One hole at infinite repulsion on a square with a triangular roof

Four electrons, at most one to a site, move with the hopping T for each spin, whose one-particle matrix is also called T. For this Hamiltonian H, enclose the lowest eigenvalue E₀, and compare it with the fully polarized states, for
  (a) T = −(3c₁†c₂ + 2c₁†c₄ + c₁†c₅ + c₂†c₃ + 3c₂†c₅ + 3c₃†c₄ + h.c.)
  (b) T = −(c₁†c₂ + 2c₁†c₄ + 2c₁†c₅ + 2c₂†c₃ + 2c₂†c₅ + c₃†c₄ + h.c.)
  (c) T = −(3c₁†c₂ + c₁†c₄ + 2c₁†c₅ + c₂†c₃ + 2c₂†c₅ + 2c₃†c₄ + h.c.)
  (d) T = −(c₁†c₂ + c₁†c₄ + 2c₁†c₅ + c₂†c₃ + 2c₂†c₅ + c₃†c₄ + h.c.)

Bounds are rounded outwards (lower ones down, upper ones up). Percentages come from the rounded numbers as printed.

(a) Split a state by the hole's site. Each hop maps one part unitarily onto another, so by Cauchy–Schwarz the energy is at least that of one particle whose amplitudes are the parts' norms, with every hopping negative (Nagaoka). For a positive vector, the least ratio of image to vector bounds that matrix from below. The negative hoppings map (19, 21, 11, 13, 15) to (−104, −113, −60, −71, −82), so E₀ ≥ −104/19 ≥ −5.4737.

Among polarized electrons the hole moves with −T. For the hole's amplitudes x in a polarized state, xᵀ(5 − T)x = (1/5)(x₂ + 5x₃ + 3x₄)² + (1/5)(x₁ + 3x₂ + 5x₅)² + (3/25)(4x₁ + 5x₂ − x₄)² + (1/450)(36x₁ + 31x₄)² + (17/18)x₄², so no polarized state lies below −5.

Pair the electrons instead, in singlets (i,j) = (c†ᵢ↑c†ⱼ↓ + c†ⱼ↑c†ᵢ↓)/√2, and add up one pairing for each site of the hole:
hole | singlets | amplitude a
1 | (2,5)(3,4) | 4
2 | (1,5)(3,4) | 4
3 | (1,2)(4,5) | −1
4 | (1,3)(2,5) | 2
5 | (1,2)(3,4) | 3
A hop moves one end of a singlet, and each loop of 2k sites by which two pairings differ gives their overlap a factor (−½)ᵏ⁻¹. The hops have the overlaps 1 on 1–2, 1–4, 1–5, 2–5; −1/2 on 2–3, 3–4. So ⟨H⟩ = −2Σ |Tᵢⱼ|·overlap·aᵢaⱼ/Σ aᵢ² = −2(48 + 16 + 12 + 2 + 36 + 3)/46 = −117/23 ≤ −5.0869, and no ground state is fully polarized.

Hence −5.4737 ≤ E₀ ≤ −5.0869, a gap of 7.6% of the trial energy's depth below the spectrum's mean (at 0). Numerically (uncertified) E₀ ≈ −5.3702, so the upper bound has 73% of the slack.

(b) The negative hoppings map (22, 22, 14, 14, 21) to (−92, −92, −58, −58, −88), so E₀ ≥ −88/21 ≥ −4.1905.

For the hole's amplitudes x in a polarized state, xᵀ(3 − T)x = (1/3)(2x₂ + 3x₃ + x₄)² + (1/3)(2x₁ + 2x₂ + 3x₅)² + (1/3)(−x₁ + x₂ − 2x₄)² + (4/3)(x₁ + x₄)², so no polarized state lies below −3.

Pair the electrons instead:
hole | singlets | amplitude a
1 | (2,5)(3,4) | 2
2 | (1,5)(3,4) | 2
3 | (1,5)(2,4) | 1
4 | (1,3)(2,5) | 1
5 | (1,2)(3,4) | 2
The hops have the overlaps 1 on 1–2, 1–4, 1–5, 2–3, 2–5; −1/2 on 3–4. So ⟨H⟩ = −2(4 + 4 + 8 + 4 + 8 − 1/2)/14 = −55/14 ≤ −3.9285, and no ground state is fully polarized.

Hence −4.1905 ≤ E₀ ≤ −3.9285, a gap of 6.7% of the trial energy's depth below the spectrum's mean (at 0). Numerically E₀ ≈ −4.1198, so the upper bound has 73% of the slack.

(c) The negative hoppings map (5, 5, 2, 2, 4) to (−25, −25, −9, −9, −20), so E₀ ≥ −5.

For the hole's amplitudes x in a polarized state, xᵀ(4 − T)x = (x₁ + x₂ + 2x₅)² + (1/3)(3x₁ + 2x₂ + x₄)² + (1/4)(x₂ + 4x₃ + 2x₄)² + (1/96)(−7x₂ + 16x₄)² + (29/32)x₂², so no polarized state lies below −4.

Pair the electrons instead:
hole | singlets | amplitude a
1 | (2,5)(3,4) | 5
2 | (1,5)(3,4) | 5
3 | (1,5)(2,4) | 1
4 | (1,3)(2,5) | 1
5 | (1,2)(3,4) | 4
The hops have the overlaps 1 on 1–2, 1–4, 1–5, 2–3, 2–5; −1/2 on 3–4. So ⟨H⟩ = −2(75 + 5 + 40 + 5 + 40 − 1)/68 = −82/17 ≤ −4.8235, and no ground state is fully polarized.

Hence −5 ≤ E₀ ≤ −4.8235, a gap of 3.7% of the trial energy's depth below the spectrum's mean (at 0). Numerically E₀ ≈ −4.9216, so the upper bound has 56% of the slack.

(d) The negative hoppings map (18, 18, 7, 7, 20) to (−65, −65, −25, −25, −72), so E₀ ≥ −65/18 ≥ −3.6112.

For the hole's amplitudes x in a polarized state, xᵀ(5/2 − T)x = (1/10)(2x₂ + 5x₃ + 2x₄)² + (1/10)(4x₁ + 4x₂ + 5x₅)² + (1/50)(−6x₁ + 5x₂ − 4x₄)² + (1/450)(9x₁ + 26x₄)² + (5/18)x₄², so no polarized state lies below −5/2.

Pair the electrons instead:
hole | singlets | amplitude a
1 | (2,5)(3,4) | 4
2 | (1,5)(3,4) | 4
3 | (1,5)(2,4) | 1
4 | (1,3)(2,5) | 1
5 | (1,2)(3,4) | 5
The hops have the overlaps 1 on 1–2, 1–4, 1–5, 2–3, 2–5; −1/2 on 3–4. So ⟨H⟩ = −2(16 + 4 + 40 + 4 + 40 − 1/2)/59 = −207/59 ≤ −3.5084, and no ground state is fully polarized.

Hence −3.6112 ≤ E₀ ≤ −3.5084, a gap of 2.9% of the trial energy's depth below the spectrum's mean (at 0). Numerically E₀ ≈ −3.5813, so the upper bound has 71% of the slack.